A sum of squares for three coupled anharmonic coordinates

(a) A particle in three dimensions has H = −∇² + V with V = 9x²y² + y⁴/4 + 4y²z² + z⁴/4 + 9x² + 4z² (ħ²/2m = 1). E₀ is its lowest energy. Enclose E₀ between a sum of squares and a Gaussian.
(b) As in (a), with V = 9x²y² + y⁴/4 + 4y²z² + 9z⁴ + 9x² + 4z².

Bounds are rounded outwards (lower ones down, upper ones up). Gaps and percentages come from the rounded numbers as printed.

(a) For any real vector field W, H = ΣAᵢ†Aᵢ + U with Aᵢ = ∂ᵢ + Wᵢ and U = V + div W − |W|². So E₀ ≥ min U.

W = (x, y, z) has div W = 3 and |W|² = x² + y² + z², so
  U = 9x²y² + y⁴/4 + 4y²z² + z⁴/4 + 8x² − y² + 3z² + 3
    = (1/4)(y² − 2)² + z⁴/4 + 9x²y² + 4y²z² + 8x² + 3z² + 2
and E₀ ≥ 2.

W = (3x, 5y/6, 13z/6) has div W = 6 and |W|² = 9x² + 25y²/36 + 169z²/36, so
  U = 9x²y² + y⁴/4 + 4y²z² + z⁴/4 − 25y²/36 − 25z²/36 + 6
    = (1/4)(y² + 2z²/3 − 25/18)² + (5/36)(z² − 5/6)² + 9x²y² + 11y²z²/3 + 1171/216
and E₀ ≥ 1171/216 > 5.421.

Upper bound. Let ψ² be Gaussian with variances (α, β, δ) and mean 0, so that its kinetic energy is 1/(4α) + 1/(4β) + 1/(4δ). Here ⟨V⟩ = 9αβ + 3β²/4 + 4βδ + 3δ²/4 + 9α + 4δ. With α = 3/20, β = 3/10 and δ = 1/5, E₀ ≤ (5/3 + 5/6 + 5/4) + (81/200 + 27/400 + 6/25 + 3/100 + 27/20 + 4/5) = 2657/400 < 6.643.

So 5.421 ≤ E₀ ≤ 6.643, a gap of 19% of the zero-point energy. Numerically (uncertified) E₀ ≈ 6.5936. On the same scale the lower bounds 2.000 and 5.421 miss it by 70% and 18%, and the upper by 0.75%.

(b) W = (x, y, z) has div W = 3 and |W|² = x² + y² + z², so
  U = 9x²y² + y⁴/4 + 4y²z² + 9z⁴ + 8x² − y² + 3z² + 3
    = (1/4)(y² − 2)² + 9z⁴ + 9x²y² + 4y²z² + 8x² + 3z² + 2
and E₀ ≥ 2.

W = (3x, 4y/5, 14z/5) has div W = 33/5 and |W|² = 9x² + 16y²/25 + 196z²/25, so
  U = 9x²y² + y⁴/4 + 4y²z² + 9z⁴ − 16y²/25 − 96z²/25 + 33/5
    = (1/4)(y² + 6z² − 32/25)² + 9x²y² + y²z² + 3869/625
and E₀ ≥ 3869/625 > 6.19.

Upper bound. Here ⟨V⟩ = 9αβ + 3β²/4 + 4βδ + 27δ² + 9α + 4δ. With α = 3/20, β = 3/10 and δ = 3/20, E₀ ≤ (5/3 + 5/6 + 5/3) + (81/200 + 27/400 + 9/50 + 243/400 + 27/20 + 3/5) = 2213/300 < 7.38.

So 6.19 ≤ E₀ ≤ 7.38, a gap of 16% of the zero-point energy. Numerically (uncertified) E₀ ≈ 7.303. On the same scale the lower bounds 2.00 and 6.19 miss it by 73% and 15%, and the upper by 1.1%.